A renormalized lower bound for the self-dual ANNNI chain

Each site n ∈ ℤ has a spin ½, with Pauli matrices Xₙ, Yₙ, Zₙ, and

H = Σₙ [−XₙXₙ₊₁ − Zₙ − 0.5 (ZₙZₙ₊₁ + XₙXₙ₊₂)].

Bound the ground-state energy per site, e, by consistent marginals that a matrix-product tensor compresses.

Bounds are rounded outwards (lower ones down, upper ones up). Gaps come from the printed numbers.

Take the matrix-product state with A(↑) = [[6, 1], [1, 3]] and A(↓) = [[−3, 2], [2, 1]]. On the entries 11, 12, 22 of a symmetric M, its transfer map M → ΣAMAᵀ is [[45, 0, 5], [0, 20, 5], [5, 10, 10]], with leading eigenvalue 45.74. Contracting with the fixed point [[0.871, 0.025], [0.025, 0.129]] (shown rounded) on both sides gives ⟨XₙXₙ₊₁⟩ = 0.67618, ⟨Zₙ⟩ = 0.59196, ⟨ZₙZₙ₊₁⟩ = 0.49793 and ⟨XₙXₙ₊₂⟩ = 0.59556, so e ≤ −1.8148. Bond dimension χ = 48 gives e ≤ −1.8183. The best product state found has −1.7500, which puts the correlation energy at about 0.0683. Gaps to −1.8183, in brackets below, are fractions of that.

Minimizing the energy over density matrices of a window whose left and right marginals agree gives e ≥ −2.00001 on 3 sites (266%), −1.915 on 4 (142%), −1.878 on 5 (87%), −1.859 on 6 (60%), −1.848 on 7 (43%) and −1.841 on 8 (33%), the last in 7 s.

Beyond six sites, keep only ω = (1⊗W⊗1)ρ(1⊗W⊗1)ᵀ, of side 4χ², where W sends the inner spins to the product of their matrices: ↑↑ → [[37, 9], [9, 10]], ↑↓ → [[−16, 13], [3, 5]], ↓↑ → [[−16, 3], [13, 5]], ↓↓ → [[13, −4], [−4, 5]], and so on. If R and L multiply in one more spin's matrix on the right and on the left, the next length's ω′ ⪰ 0 has tr_right ω′ = (1⊗R)ω(1⊗R)ᵀ and tr_left ω′ = (L⊗1)ω(L⊗1)ᵀ. The state is also averaged over the rotation by π about z, which the six-site ρ must respect. The true state meets all these conditions whatever the tensor, so each entry below is a lower bound on e. A column ends when it stalls, closes the gap or reaches a preset length.

sites | side of ρ | the tensor above | a χ = 3 tensor with energy −1.8177 | a χ = 4 tensor with energy −1.8181
8 | 256 | −1.841 (33%), 0.1 s | −1.841 (33%), 0.2 s | −1.841 (33%), 2 s
12 | 4096 | −1.8283 (15%), 0.1 s | −1.8281 (14%), 0.8 s | −1.8281 (14%), 9 s
16 | 65536 | −1.8245 (9.1%), 0.2 s | −1.8239 (8.2%), 1 s | −1.8238 (8.1%), 16 s
24 | 2²⁴ | −1.8224 (6.0%), 0.3 s | −1.8210 (4.0%), 3 s | −1.8208 (3.7%), 31 s
32 | 2³² | −1.8219 (5.3%), 0.5 s | −1.8201 (2.6%), 4 s | not run

Compression leaves a gap of 0.0018 at best in this table, 13 times smaller than the 0.0227 of eight full sites. A random χ = 2 tensor gives −1.840 (32%) on 12 sites. Altogether −1.8201 ≤ e ≤ −1.8183. The lower bound comes from the table's entry for 32 sites and χ = 3, and the upper from the state with χ = 48, by separate certificates that are not printed.

uncertified mean | optimum on 32 sites, χ = 3 | a trial state of large χ
XₙXₙ₊₁ | 0.6336 | 0.6347
Zₙ | 0.6364 | 0.6346
ZₙZₙ₊₁ | 0.5522 | 0.5489
XₙXₙ₊₂ | 0.5477 | 0.5491